Energy bounds for the spin-½ Heisenberg chain with copper-mean bonds

An infinite chain has spins Sₙ of length ½ (ħ = 1). A bond of type A adds Sₙ·Sₙ₊₁ to H, and one of type B adds −0.5 Sₙ·Sₙ₊₁. The letters are those of the infinite word that A → ABB, B → A generates. Bound the ground-state energy per site, e.

Bounds are rounded outwards (lower ones down, upper ones up). Gaps come from the printed bounds.

The word begins ABBAAABBABBABBAAABBAAABB. The letter counts transform by [[1, 1], [2, 0]], with leading eigenvalue 2, so A and B have frequencies 1/2 and 1/2. Counting longer words in the substituted ones gives theirs likewise. Share each term equally among the windows of three spins that hold it. H is the sum of the windows' operators, so e is at least the mean of their lowest levels.

bonds | frequency | operator | lowest level
AA | 1/4 | 0.5 S₁·S₂ + 0.5 S₂·S₃ | −0.5
AB | 1/4 | 0.5 S₁·S₂ − 0.25 S₂·S₃ | −(1 + 2√7)/16 ≈ −0.3932
BA | 1/4 | −0.25 S₁·S₂ + 0.5 S₂·S₃ | −(1 + 2√7)/16 ≈ −0.3932
BB | 1/4 | −0.25 S₁·S₂ − 0.25 S₂·S₃ | −0.125

So e ≥ −0.3529.

On four spins equal shares give −0.34601. Shares may depend on the word, if they still add up along the chain. These optimized and rounded ones do better:

bonds | frequency | operator | lowest level
AAA | 1/8 | 0.3 S₁·S₂ + 0.4 S₂·S₃ + 0.3 S₃·S₄ | −(5 + 2√7)/20 ≈ −0.5146
AAB | 1/8 | 0.3 S₁·S₂ + 0.7 S₂·S₃ − 0.5 S₃·S₄ | −0.6222
ABB | 1/4 | 0 | 0
BAA | 1/8 | −0.5 S₁·S₂ + 0.7 S₂·S₃ + 0.3 S₃·S₄ | −0.6222
BAB | 1/8 | −0.5 S₁·S₂ + S₂·S₃ − 0.5 S₃·S₄ | −√3/2 ≈ −0.8660
BBA | 1/4 | 0 | 0

So e ≥ −0.3282.

On five spins equal shares give −0.3391. These optimized and rounded ones do better:

bonds | frequency | operator | lowest level
AAAB | 1/8 | 0.25 S₁·S₂ + 0.5 S₂·S₃ + 0.75 S₃·S₄ − 0.5 S₄·S₅ | −0.8630
AABB | 1/8 | 0 | 0
ABBA | 1/4 | 0 | 0
BAAA | 1/8 | −0.5 S₁·S₂ + 0.75 S₂·S₃ + 0.5 S₃·S₄ + 0.25 S₄·S₅ | −0.8630
BABB | 1/8 | −0.25 S₁·S₂ + 0.5 S₂·S₃ − 0.25 S₃·S₄ | −√3/4 ≈ −0.4330
BBAA | 1/8 | 0 | 0
BBAB | 1/8 | −0.25 S₂·S₃ + 0.5 S₃·S₄ − 0.25 S₄·S₅ | −√3/4 ≈ −0.4330

So e ≥ −0.3240.

From above, cut the chain into blocks in symmetrized ground states, so that cut bonds average to zero. For example, open blocks have ground energies −0.750 for A, −0.125 for B, −1.616 for AAA, −1.094 for AAB, −0.908 for ABB and −0.866 for BAB. Optimized cuts give e ≤ −0.281 for blocks of up to 2 spins, −0.305 for 4, −0.311 for 6, −0.3137 for 8, −0.3148 for 10, −0.3157 for 12 and −0.3162 for 14. With up to six, the main blocks are BAAAB (38% of the spins), AAA (25%) and ABBAB (19%). After 10 substitutions A and B become blocks of 1365 and 683 spins that tile the chain with the frequencies of A and B. On them, matrix-product states of bond dimension 16 have energies of at most −436.60 and −218.31, so the mean energy over the mean length gives e ≤ −0.3197.

In the optimized lower bounds below, each window may pass to the next any operator on their common spins, which can beat the shares printed above. A gap is the distance to −0.3197, as a fraction of |e| ≈ 0.3197.

spins | words | equal shares | gap | optimized | gap | time
3 | 4 | −0.3529 | 10% | −0.3529 | 10% | 0.1 s
4 | 6 | −0.34601 | 8.2% | −0.3281 | 2.6% | 0.2 s
5 | 7 | −0.3391 | 6.1% | −0.3237 | 1.3% | 0.4 s
6 | 8 | −0.337 | 5.4% | −0.3234 | 1.2% | 0.7 s
7 | 10 | −0.333 | 4.2% | −0.3224 | 0.84% | 1 s
8 | 12 | −0.332 | 3.8% | −0.3223 | 0.81% | 5 s

Hence −0.3223 ≤ e ≤ −0.3197. The lower bound comes from the optimized windows of eight spins in this table, by a separate certificate that is not printed.